Quantum Max Cut on a graph with 7 vertices and 11 edges

On 7 qubits, hᵢⱼ = (1 − SWAPᵢⱼ)/2 projects on a singlet. Bound the top eigenvalue λ of Σ hᵢⱼ over the 11 edges 1–2, 1–3, 2–3, 3–4, 3–6, 4–5, 4–6, 4–7, 5–6, 5–7, 6–7.

Bounds are rounded outwards (lower ones down, upper ones up). Percentages come from the printed bounds, and the share of λ that the matching achieves is rounded down.

Any state's score bounds λ from below. A maximum cut, {1,3,5,7} | {2,4,6}, misses 1–3, 4–6, 5–7, and scores 8/2 as a product state. Singlets on the matching 1–3, 4–7, 5–6 leave 1/4 on the other edges, and score 3 + 8/4 = 5.

From above, a star of d edges has Σh ≤ (d+1)/2, so the positive parts of 2⟨h⟩ − 1 form a fractional matching. Its dual, yᵢ + yⱼ ≥ 1 with y = 1/2 on every vertex, gives λ ≤ (11 + 3.5)/2 = 7.25.

Squares of Hermitian operators are nonnegative, and expand by h² = h and {hᵢⱼ, hᵢₖ} = (hᵢⱼ + hᵢₖ − hⱼₖ)/2. Images are under the 8 symmetries generated by (5 7), (4 6) and (1 2).
  (3 − 2(h₃₄ + h₃₆))² = 9 − 6(h₃₄ + h₃₆) − 2h₄₆, weight 1
  (2 − (h₃₄ + h₄₅ + h₄₆ + h₄₇))² = 4 − 1.5(h₃₄ + h₄₅ + h₄₆ + h₄₇) − 0.5(h₃₅ + h₃₆ + h₃₇ + h₅₆ + h₅₇ + h₆₇), weight 6, 2 images
  (3 − 2(h₁₂ + h₁₃ + h₂₃))² = 9 − 6(h₁₂ + h₁₃ + h₂₃), weight 3
  (3 − 2(h₄₅ + h₄₇ + h₅₇))² = 9 − 6(h₄₅ + h₄₇ + h₅₇), weight 1, 2 images
The weighted sum is ≥ 0, with constant 9 + 2×6×4 + 3×9 + 2×9 = 102. Dropping non-edges, each coefficient of −h should reach 18:
  1–2: 3×6 = 18
  1–3, 2–3: 3×6 = 18
  3–4, 3–6: 6 + 6×1.5 + 6×0.5 = 18
  4–5, 4–7, 5–6, 6–7: 6×1.5 + 6×0.5 + 6 = 18
  4–6: 2 + 2×6×1.5 = 20
  5–7: 2×6×0.5 + 2×6 = 18
So λ ≤ 102/18 < 5.6667.

Diagonalization certifies 5.49999 ≤ λ ≤ 5.50001. Measured from the lower end, the stars are 32% off and these squares 3.0%. At level k of a hierarchy, a semidefinite program finds the best sum of squares of degree-k polynomials in Paulis or swaps:
  Pauli level 1 (9 moments): λ ≤ 6.8751, 25% off
  swap level 1 (36 moments): λ ≤ 5.5143, 0.26% off
  Pauli level 2 (36 moments): λ ≤ 5.50035, 0.0065% off
  swap level 2 (59 moments, 0.3 s): λ ≤ 5.50001, <0.001% off

Uncertified ⟨h⟩ at swap level 1 (in brackets, the top eigenstate), for one edge of each symmetry class: 1.00 (1.00) on 1–2, 0.25 (0.25) on 1–3, 0.71 (0.67) on 3–4, 0.62 (0.67) on 4–5, 0.00 (0.00) on 4–6, 0.09 (0.00) on 5–7. The relaxation puts 4.059 on the 10 pairs within {3…7}, where a total spin ≥ 1/2 allows (5 − 1)(5 + 3)/8 = 4. That constraint alone gives 5.50001, closing over 99% of the gap. Summed before rounding, the relaxation puts 4.014 on 3–4, 3–6, 4–5, 4–6, 4–7, 5–6, 5–7, 6–7, whose top eigenvalue is ≈ 4.000. That constraint alone gives 5.50001, closing over 99% of the gap.

Total spin 7/2 scores 0. For each lower total spin S, the top eigenvalue, and its bound from swap level 1 with ⟨hS²⟩ = S(S+1)⟨h⟩ imposed:
  S = 5/2, irrep [6,1], dimension 7 − 1 = 6: x/2 ≈ 2.841, where x³ − 10x² + 27x − 14 = 0; bound 2.841
  S = 3/2, irrep [5,2], dimension 21 − 7 = 14: 4.551; bound 4.619
  S = 1/2, irrep [4,3], dimension 35 − 21 = 14: 5.5; bound 5.510
Only S = 1/2 has a bound reaching λ.

By the printed squares alone, the matching achieves 5/5.6667 ≥ 88.2% of λ.